Bazley's matrices for the lowest S state of two particles of masses 4/3 and 1 around a charge 3

In the continuum, with a fixed nucleus, in units of 1/3 bohr and 9 hartree,
H = 3p₁²/8 + p₂²/2 − 1/r₁ − 1/r₂ + 1/(3r₁₂).
Bound E, the bottom of the spectrum with L = 0 and even parity.

Final and intermediate bounds are rounded outwards (lower ones down, upper ones up). Gaps come from the printed bounds.

1. No repulsion. The lowest S levels Eₖ are −7/6 (1s1s), −19/24 (1s2s), −13/18 (1s3s) and −67/96 (1s4s), with the continuum at −2/3, so E ≥ −1.1667. The radial functions, before normalizing, are
1s of particle 1: e^(−4r/3); 1s of particle 2: e^(−r); 2s of particle 2: (2 − r)e^(−r/2); 3s of particle 2: (27 − 18r + 2r²)e^(−r/3).

2. The matrix B of r₁₂. With x < y the two radii, r₁₂'s Legendre series contains (x²/(3y) + y)P₀. Call the radial integrals Dₖ. For example, particle 1's 1s cloud, spherically averaged, lies at a mean distance r + 9/(16r) − (9/(16r) + 3/8)e^(−8r/3) from a point at radius r.
B₁₁ = D₀ ≈ 1.92966
B₁₂ = D₀ ≈ −0.485058
B₂₂ = D₀ ≈ 6.12570
B₁₃ = D₀ ≈ −0.206483
B₂₃ = D₀ ≈ −1.81860
B₃₃ = D₀ ≈ 13.5582

3. Projecting the repulsion. On any span of these states, 1/(3r₁₂) ≥ B⁻¹/3 by Cauchy–Schwarz, while states outside it keep at least the next bare level. With 1s1s alone, B₁₁ ≤ 1.9297 gives E ≥ min(−7/6 + 1/(3·1.9297), −19/24) ≥ −0.9940.
For more states, let M = 3B + diag(1/(Eₖ − e)). By Sylvester's law of inertia, the projected operator has as many levels below e as there are Eₖ < e, less the number of M's negative pivots. Each M below comes from the rounded B, and its pivots have the same signs with the exact B.
With 1s2s added, at e = −0.9913, above one bare level, M ≈ [0.08664, −1.455174; −1.455174, 23.38628] has pivots 0.087, −1.05. So E ≥ −0.9913.
With 1s3s added, at e = −0.9906, above one bare level, M ≈ [0.10931, −1.455174, −0.619449; −1.455174, 23.40391, −5.45580; −0.619449, −5.45580, 44.4007] has pivots 0.11, 4.03, −5.67. So E ≥ −0.9906.
Likewise, at e = −0.7346, above two bare levels, M ≈ [3.47452, −1.455174, −0.619449; −1.455174, 0.85374, −5.45580; −0.619449, −5.45580, 121.4645] has pivots 3.47, 0.24, −12.4, so the second S level is at least −0.7346.

4. A trial state. Couple the orbitals e^(−3r) (s) and e^(−2r) (s), which have ⟨p²⟩ = 9 and 4, and ⟨1/r⟩ = 3 and 2.
The first has the potential 1/r − (1/r + 3)e^(−6r), which over the second's radial density 32r²e^(−4r) gives F⁰ = 2 − 0.32 − 0.192 = 1.488.
Multiplying the exponents by t gives ⟨H⟩ ≤ 5.375t² − 4.504t, whose minimum at t ≈ 0.4190 proves E ≤ −0.9435.

Result: −0.9906 ≤ E ≤ −0.9435. Relative to the trial energy's rise above step 1, 0.2232, the gaps are 22.6% (one state), 21.4% (two states) and 21.1% (three states). A large basis gives −0.9501 (uncertified), 0.0405 above the lower bound and 0.0066 below the upper. Removing the outer particle within this sector takes between 2.49 and 2.92 hartrees.